Bounds on the addition energy of an 11-site piece of the triangular lattice in the Hubbard model

The sites, with one orbital each, lie on a triangular grid:

 1   2   3   4
   5       6   7
 8   9  10  11

The 17 nearest-neighbour bonds are 1–2–3–4, 6–7, 8–9–10–11, 1–5, 2–5, 3–6, 4–6, 4–7, 5–8, 5–9, 6–10, 6–11 and 7–11. The Hamiltonian is H = −t Σ hᵢⱼ + U Σ nᵢ↑nᵢ↓, where hᵢⱼ = Σσ (c†ᵢσ cⱼσ + h.c.) hops along a bond. Here t = 1 and U = 6, so energies are in units of t.

E(N) is the lowest energy of this finite lattice model with N electrons and any spin. We bound Δ = E(7) + E(5) − 2E(6).

Bounds are rounded outwards (lower ones down, upper ones up). Differences and percentages come from the printed numbers.

The one-electron levels are −3.3359, −2.5616, −1.6180, −0.6180, −0.2847, 0.6180, 1, 1.4668, 1.5616, 1.6180 and 2.1538, so six free electrons close a shell below a gap of 1.0000. Site by site, the frontier orbitals are (0.26, 0.43, 0.43, 0.26, 0, 0, 0, −0.26, −0.43, −0.43, −0.26) at −1.6180 and (0.43, 0.26, −0.26, −0.43, 0, 0, 0, −0.43, −0.26, 0.26, 0.43) at −0.6180.

energy | N = 5 | N = 6 | N = 7 | second difference
free electrons | −13.4130 | −15.0310 | −15.6490 | 1.0000
least interaction energy | 0 | 0 | 0 | 0
best determinant found (upper bounds) | −10.229 | −10.264 | −9.806 | 0.493
Lanczos vector (upper bounds) | −11.431 | −12.045 | −11.775 | 0.884

The Lanczos vectors have spins 1/2, 0 and 1/2. To prove Δ > 0, lower bounds on E(5) and E(7) must add up to more than 2×(−12.045) = −24.090. For each N we minimize ⟨H⟩ over moments for which ⟨A†B⟩ is a positive semidefinite matrix and ⟨A†(Σnᵢ − N)⟩ = 0, averaging over the symmetry (1↔8, 2↔9, 3↔10, 4↔11), and verify the dual solution in interval arithmetic. For N = 5 and 7 every multiplet has a member with total Sᶻ = ½, so that is fixed too. Operators that lead to an impossible sector are set to annihilate the state. Rung 0 draws A and B from 1, cᵢσ, nᵢ, nᵢ↑nᵢ↓, cᵢ↑cᵢ↓ and the spins Sᵢ, and each later rung adds a family, all together with adjoints, spin-rotated images and i ↔ j.

rung | added | most moments | seconds | E(5) ≥ | E(6) ≥ | E(7) ≥ | Δ ≥ | Δ ≤
0 | – | 412 | 0.4 | −13.414 | −15.032 | −15.650 | −4.974 | 6.858
1 | nᵢ↓cᵢ↑ on the 11 sites | 590 | 1 | −12.106 | −12.961 | −12.996 | −1.012 | 2.716
2 | Sᶻᵢcⱼ↑ + S⁻ᵢcⱼ↓ on the 17 bonds | 1752 | 7.5 | −11.674 | −12.362 | −12.226 | 0.190 | 1.518
3 | three-site density matrices, ρ ⪰ 0 on the 27 connected triples | 3655 | 51 | −11.552 | −12.257 | −12.122 | 0.416 | 1.308

Rung 2 is the first to prove Δ > 0. By the last, six electrons are favoured over both 5 and 7 for every chemical potential between −12.045 + 11.552 = −0.493 and −12.122 + 12.045 = −0.077. The last brackets on the three energies are 0.121, 0.212 and 0.347 wide, which makes that on Δ 0.892 wide, or 101% of the trial states' |Δ|.

Rung 2 gives these bounds when it is told less about the sector.

rung 2 with | E(5) ≥ | E(6) ≥ | E(7) ≥ | Δ ≥ | Δ ≤
no condition on Sᶻ | −11.765 | −12.362 | −12.300 | 0.025 | 1.518
only ⟨Σnᵢ⟩ = N | −11.766 | −12.363 | −12.301 | 0.023 | 1.520

These are some of the last rung's uncertified moments, with the symmetry-averaged trial states' in brackets.

moment | N = 5 | N = 6 | N = 7
⟨n₁⟩ | 0.387 (0.395) | 0.505 (0.516) | 0.655 (0.688)
⟨n₂⟩ | 0.498 (0.497) | 0.602 (0.612) | 0.663 (0.679)
⟨n₃⟩ | 0.437 (0.426) | 0.566 (0.554) | 0.663 (0.636)
⟨n₄⟩ | 0.416 (0.410) | 0.508 (0.501) | 0.619 (0.639)
⟨n₅⟩ | 0.579 (0.590) | 0.624 (0.628) | 0.664 (0.660)
⟨n₆⟩ | 0.537 (0.546) | 0.561 (0.568) | 0.591 (0.593)
⟨n₇⟩ | 0.406 (0.406) | 0.452 (0.437) | 0.546 (0.464)
Σ⟨nᵢ↑nᵢ↓⟩ | 0.157 (0.178) | 0.230 (0.265) | 0.288 (0.337)

Around other electron numbers, rung 2 gives:

N | E(N) ≥ | E(N) ≤ | Δ ≥ | trial Δ | Δ ≤
2 | −6.307 | −6.250 | – | – | –
3 | −8.638 | −8.545 | 0.263 | 0.460 | 0.646
4 | −10.520 | −10.380 | 0.448 | 0.784 | 1.064
5 | −11.674 | −11.431 | −0.020 | 0.437 | 0.923
6 | −12.362 | −12.045 | 0.190 | 0.884 | 1.518
7 | −12.226 | −11.775 | −0.599 | 0.394 | 1.296
8 | −11.787 | −11.111 | −0.738 | 0.283 | 1.635
9 | −10.734 | −10.164 | −0.420 | 1.147 | 2.287
10 | −8.961 | −8.070 | – | – | –